Three-index conditions on a few orbitals: H₂BSeH, (10e, 9o)

The model geometry is planar Cs, with these bond lengths in Å: B–Se 1.90; B–H1 1.20; B–H2 1.20; Se–H3 1.47. Angles: H1–B–Se 116°, H2–B–Se 121°, H3–Se–B 98°. Dihedral: H1–B–Se–H3 180°. H is the Coulomb Hamiltonian of 10 electrons in the 9 natural orbitals of a ¹A′ CASSCF/cc-pVDZ solution, with 16 inner orbitals (12 a′, 4 a″) kept full. This finite model is defined by its integrals in double precision, and its lower bounds say nothing about the continuum.

Orbitals (Cs labels; main atomic weights):
1 (a′): σ(B–Se); Se 4p 63%, Se 4s 19%
2 (a′): σ(B–H); B 2s 33%, H1 1s 27%, H2 1s 23%
3 (a″): π(B–Se); Se 4p 87%, B 2p 13%
4 (a′): σ(B–H); B 2p 50%, H2 1s 25%
5 (a′): σ(Se–H3); Se 4p 52%, H3 1s 38%
6 (a′): σ*(Se–H3); H3 1s 43%, Se 4p 42%
7 (a″): π*(B–Se); B 2p 56%, Se 4p 10%, non-valence 34%
8 (a′): σ*(B–H); B 2s 41%, H1 1s 25%, H2 1s 21%
9 (a′): σ*(B–H); B 2p 44%, H2 1s 26%

The determinant Φ with occupations |222220000⟩ lies at −2426.2490 hartree. E is H's lowest singlet eigenvalue, in millihartree (mEh) from there, and −E will be called the correlation energy. On which orbitals must T1 and T2′ be imposed to mend the DQG lower bound?

Energy bounds are rounded outwards (lower ones down, upper ones up). The gaps and percentages that follow come from the printed numbers.

⟨H⟩ is linear in the one- and two-electron density matrices (the moments), so its minimum under conditions that every state obeys is a lower bound, here certified in interval arithmetic. The minimizing moments are called the optimum. With annihilators a, occupations n = a†a and their total N, ⟨B†B⟩ ≥ 0 for any linear combination B of monomials aa (D), a†a† (Q) or a†a (G). For aaa (T1) or a†aa (T2), the three-electron terms cancel in ⟨B†B + BB†⟩ ≥ 0. T2′ is ⟨B†B + CC†⟩ ≥ 0, where C is of type a†aa and B adds single annihilators to it. The moments are spin-invariant, and obey the sum rules ⟨X(N − 10)⟩ = ⟨XS_z⟩ = 0 for X = 1 or a†a.

Full CI (2,744 ¹A′ functions) gives a state Ψ with the leading weights |222220000⟩ 0.955, |222202000⟩ 0.011, |220220200⟩ 0.0067, |212120011⟩ 0.0061, |121221100⟩ 0.0031, |202220020⟩ 0.0027 and occupations 1.989, 1.985, 1.981, 1.981, 1.972, 0.033, 0.024, 0.019, 0.017. Ψ proves E ≤ −58.4264 and is numerically exact, so a lower bound's gap to that is its own slack. DQG gives E ≥ −65.61 in 1.1 s, a gap of 7.1836 mEh, or 12% of the correlation energy.

Restricted to k orbitals, T1 and T2′ are matrices with one row for each operator, or k(2k² − k + 1) spin-adapted rows. The DQG optimum, with (uncertified) occupations 1.985, 1.982, 1.976, 1.980, 1.970, 0.037, 0.031, 0.019, 0.019, violates them by over 10⁻⁵ on 8 of the 36 pairs, 58 of the 84 triples and 122 of the 126 quadruples of orbitals. An eigenvalue is the least value of a condition's mean square over B with coefficients of norm 1. Each line below adds the conditions on one of the most violated sets to DQG, or on all sets of a size at once, as separate matrices.
orbitals | rows | lowest eigenvalue | E ≥ | DQG gap closed
{1,7} | 14 | −0.00085 | −65.59 | 0.3%
{1,3} | 14 | −0.00045 | −65.58 | 0.4%
{1,2,8} | 48 | −0.0028 | −65.54 | 1.0%
{1,2,9} | 48 | −0.0022 | −65.55 | 0.8%
{2,4,7} | 48 | −0.0022 | −65.57 | 0.6%
{1,2,6,8} | 116 | −0.0046 | −65.34 | 3.8%
{1,2,3,9} | 116 | −0.0034 | −65.39 | 3.1%
{1,2,5,8} | 116 | −0.0033 | −65.51 | 1.4%
{1,2,8,9} | 116 | −0.0033 | −65.34 | 3.8%
all pairs | 504 | – | −65.57 | 0.6%
all triples | 4032 | – | −65.19 | 5.8%

Now grow the best of those quadruples, 1 [σ(B–Se)], 2 [σ(B–H)], 6 [σ*(Se–H3)] and 8 [σ*(B–H)], by adding each time the orbital that exposes the lowest eigenvalue. The DQG optimum violates T1 on the set. Take B₁ = a₈↑a₆↑a₁↓, B₂ = a₈↓a₆↑a₁↑ and B₃ = a₈↑a₆↑a₂↓ (braces are anticommutators).
rounded mean of | Ψ | DQG
{B₁†, B₁} = n₁↓n₆↑n₈↑ + (1−n₁↓)(1−n₆↑)(1−n₈↑) = 1 − n₁↓ − n₆↑ − n₈↑ + n₁↓n₆↑ + n₁↓n₈↑ + n₆↑n₈↑ | 0.00397 | 0.00161
{B₂†, B₂} = n₁↑n₆↑n₈↓ + (1−n₁↑)(1−n₆↑)(1−n₈↓) | 0.00353 | 0.00124
{B₃†, B₃} = n₂↓n₆↑n₈↑ + (1−n₂↓)(1−n₆↑)(1−n₈↑) | 0.00307 | 0.00124
{B₁†, B₂} = [n₆↑ + (1−n₆↑)]a†₁↓a†₈↑a₈↓a₁↑ = a†₁↓a†₈↑a₈↓a₁↑ | −0.00008 | 0.00041
{B₁†, B₃} = [n₆↑n₈↑ − (1−n₆↑)(1−n₈↑)]a†₁↓a₂↓ = −(1 − n₆↑ − n₈↑)a†₁↓a₂↓ | −0.00044 | −0.00116
{B₂†, B₃} = [n₆↑ + (1−n₆↑)]a†₁↑a†₈↓a₈↑a₂↓ = a†₁↑a†₈↓a₈↑a₂↓ | 0.00024 | 0.00073
For B = B₁ − B₂ + B₃, the last column gives ⟨B†B + BB†⟩ = 0.00161 + 0.00124 + 0.00124 − 2×0.00041 − 2×0.00116 − 2×0.00073 = −0.00051, against 0.00937 in Ψ.
The DQG optimum violates T2′ on the set. Take B₁ = a†₁↓a₈↑a₁↑ and B₂ = a†₁↓a₆↑a₁↑.
rounded mean of | Ψ | DQG
{B₁†, B₁} = n₁↑(1−n₁↓)n₈↑ + (1−n₁↑)n₁↓(1−n₈↑) = n₁↓ − n₁↑n₁↓ + n₁↑n₈↑ − n₁↓n₈↑ | 0.00188 | 0.00103
{B₂†, B₂} = n₁↑(1−n₁↓)n₆↑ + (1−n₁↑)n₁↓(1−n₆↑) | 0.00119 | −0.00002
{B₁†, B₂} = [n₁↑(1−n₁↓) − (1−n₁↑)n₁↓]a†₈↑a₆↑ = (n₁↑ − n₁↓)a†₈↑a₆↑ | 0.00029 | 0.00056
The last column's −0.00002 for B₂ is already impossible, and the cross term makes it worse. For B = B₁ − 2B₂, ⟨B†B + BB†⟩ = 0.00103 − 4×0.00002 − 4×0.00056 = −0.00129, against 0.00548 in Ψ. With 116 rows on {1,2,6,8} (0.8 s), E ≥ −65.34: 3.8% of the DQG gap is closed.

Adding orbital 3, 4, 5, 7 or 9 would expose an eigenvalue of −0.0018, −0.0015, −0.0039, −0.0016 or −0.0020, so 5 [σ(Se–H3)] is next. The previous optimum violates T1 on the enlarged set. Take B₁ = a₅↓a₅↑a₁↑ and B₂ = a₆↓a₆↑a₁↑.
rounded mean of | Ψ | optimum
{B₁†, B₁} = n₁↑n₅↑n₅↓ + (1−n₁↑)(1−n₅↑)(1−n₅↓) = 1 − n₁↑ − n₅↑ − n₅↓ + n₁↑n₅↑ + n₁↑n₅↓ + n₅↑n₅↓ | 0.9794 | 0.9817
{B₂†, B₂} = n₁↑n₆↑n₆↓ + (1−n₁↑)(1−n₆↑)(1−n₆↓) | 0.0157 | 0.0118
{B₁†, B₂} = [n₁↑ + (1−n₁↑)]a†₅↑a†₅↓a₆↓a₆↑ = a†₅↑a†₅↓a₆↓a₆↑ | −0.1076 | −0.1097
In the last column the cross term's size exceeds the Cauchy–Schwarz limit √(0.9817×0.0118) = 0.1076. For B = B₁ + 8B₂, ⟨B†B + BB†⟩ = 0.9817 + 64×0.0118 − 16×0.1097 = −0.0183, against 0.2626 in Ψ.
The previous optimum violates T2′ on the enlarged set. Take B₁ = n₅↑a₈↑, B₂ = n₅↓a₈↑, B₃ = n₈↓a₈↑ and B₄ = a†₅↓a₈↓a₅↑.
rounded mean of | Ψ | optimum
{B₁†, B₁} = n₅↑n₈↑ + n₅↑(1−n₈↑) = n₅↑ | 0.98605 | 0.98500
{B₂†, B₂} = n₅↓n₈↑ + n₅↓(1−n₈↑) | 0.98605 | 0.98500
{B₃†, B₃} = n₈↑n₈↓ + (1−n₈↑)n₈↓ | 0.00937 | 0.00962
{B₄†, B₄} = n₅↑(1−n₅↓)n₈↓ + (1−n₅↑)n₅↓(1−n₈↓) | 0.00153 | 0.00080
{B₁†, B₂} = n₅↑n₅↓n₈↑ + n₅↑n₅↓(1−n₈↑) = n₅↑n₅↓ | 0.98452 | 0.98338
{B₁†, B₃} = n₅↑n₈↑n₈↓ + n₅↑(1−n₈↑)n₈↓ = n₅↑n₈↓ | 0.00867 | 0.00651
{B₁†, B₄} = −a†₅↓a₈↓a₅↑a†₅↑a†₈↑a₅↑ = a†₅↓a†₈↑a₈↓a₅↑ | 0.00000 | 0.00082
{B₂†, B₃} = n₅↓n₈↑n₈↓ + n₅↓(1−n₈↑)n₈↓ = n₅↓n₈↓ | 0.00867 | 0.00733
{B₂†, B₄} = −a†₅↓a†₈↑a₅↓a†₅↓a₈↓a₅↑ = −a†₅↓a†₈↑a₈↓a₅↑ | 0.00000 | −0.00082
{B₃†, B₄} = a†₅↓a₈↓a₅↑a†₈↑a†₈↓a₈↓ = a†₅↓a†₈↑a₈↓a₅↑ | 0.00000 | 0.00082
For B = 3B₁ − 3B₂ + B₃ − 6B₄, the last column gives ⟨B†B + BB†⟩ = 9×0.98500 + 9×0.98500 + 0.00962 + 36×0.00080 − 18×0.98338 + 6×0.00651 − 36×0.00082 − 6×0.00733 − 36×0.00082 − 12×0.00082 = −0.00622, against 0.09199 in Ψ. With 230 rows on {1,2,5,6,8} (1.0 s), E ≥ −65.22: 5.4% of the DQG gap is closed.

Adding orbital 3, 4, 7 or 9 would expose an eigenvalue of −0.0025, −0.0043, −0.0038 or −0.0033, so 4 [σ(B–H)] is next. The previous optimum violates T1 on the enlarged set. Take B₁ = a₈↑a₅↑a₂↑ and B₂ = a₈↑a₄↑a₂↑.
rounded mean of | Ψ | optimum
{B₁†, B₁} = n₂↑n₅↑n₈↑ + (1−n₂↑)(1−n₅↑)(1−n₈↑) = 1 − n₂↑ − n₅↑ − n₈↑ + n₂↑n₅↑ + n₂↑n₈↑ + n₅↑n₈↑ | 0.0036 | 0.0029
{B₂†, B₂} = n₂↑n₄↑n₈↑ + (1−n₂↑)(1−n₄↑)(1−n₈↑) | 0.0007 | 0.0005
{B₁†, B₂} = [n₂↑n₈↑ − (1−n₂↑)(1−n₈↑)]a†₅↑a₄↑ = −(1 − n₂↑ − n₈↑)a†₅↑a₄↑ | −0.0012 | −0.0020
In the last column the cross term's size exceeds the Cauchy–Schwarz limit √(0.0029×0.0005) = 0.0012. For B = B₁ + 2B₂, ⟨B†B + BB†⟩ = 0.0029 + 4×0.0005 − 4×0.0020 = −0.0031, against 0.0016 in Ψ.
The previous optimum violates T2′ on the enlarged set. Take B₁ = a†₂↓a₅↑a₂↑, B₂ = a†₅↓a₅↑a₁↑ and B₃ = a†₅↓a₅↑a₄↑.
rounded mean of | Ψ | optimum
{B₁†, B₁} = n₂↑(1−n₂↓)n₅↑ + (1−n₂↑)n₂↓(1−n₅↑) = n₂↓ − n₂↑n₂↓ + n₂↑n₅↑ − n₂↓n₅↑ | 0.00361 | 0.00235
{B₂†, B₂} = n₁↑n₅↑(1−n₅↓) + (1−n₁↑)(1−n₅↑)n₅↓ | 0.00153 | 0.00158
{B₃†, B₃} = n₄↑n₅↑(1−n₅↓) + (1−n₄↑)(1−n₅↑)n₅↓ | 0.00065 | 0.00091
{B₁†, B₂} = −[n₅↑ + (1−n₅↑)]a†₂↑a†₅↓a₂↓a₁↑ = −a†₂↑a†₅↓a₂↓a₁↑ | 0.00007 | −0.00001
{B₁†, B₃} = [n₅↑ + (1−n₅↑)]a†₂↑a†₅↓a₄↑a₂↓ = a†₂↑a†₅↓a₄↑a₂↓ | −0.00103 | −0.00121
{B₂†, B₃} = [n₅↑(1−n₅↓) − (1−n₅↑)n₅↓]a†₁↑a₄↑ = (n₅↑ − n₅↓)a†₁↑a₄↑ | 0.00011 | 0.00096
For B = B₁ − B₂ + 2B₃, the last column gives ⟨B†B + BB†⟩ = 0.00235 + 0.00158 + 4×0.00091 + 2×0.00001 − 4×0.00121 − 4×0.00096 = −0.00109, against 0.00304 in Ψ. With 402 rows on {1,2,4,5,6,8} (1.8 s), E ≥ −64.30: 18% of the DQG gap is closed.

Adding orbital 3, 7 or 9 would expose an eigenvalue of −0.0032, −0.0037 or −0.0044, so 9 [σ*(B–H)] is next. With 644 rows on {1,2,4,5,6,8,9} (5.3 s), E ≥ −61.53: 57% of the DQG gap is closed.

Adding orbital 3 or 7 would expose an eigenvalue of −0.0021 or −0.0030, so 7 [π*(B–Se)] is next. With 968 rows on {1,2,4,5,6,7,8,9} (7.1 s), E ≥ −60.87: 66% of the DQG gap is closed.

Orbital 3 [π(B–Se)] comes last. With 1,386 rows on {1,2,3,4,5,6,7,8,9} (14 s), E ≥ −58.5267: 99% of the DQG gap is closed, and 0.1003 mEh (0.17% of the correlation energy) is left.

So 7 of the 9 orbitals, with 46% of the rows, bring 58% of what all 9 gain.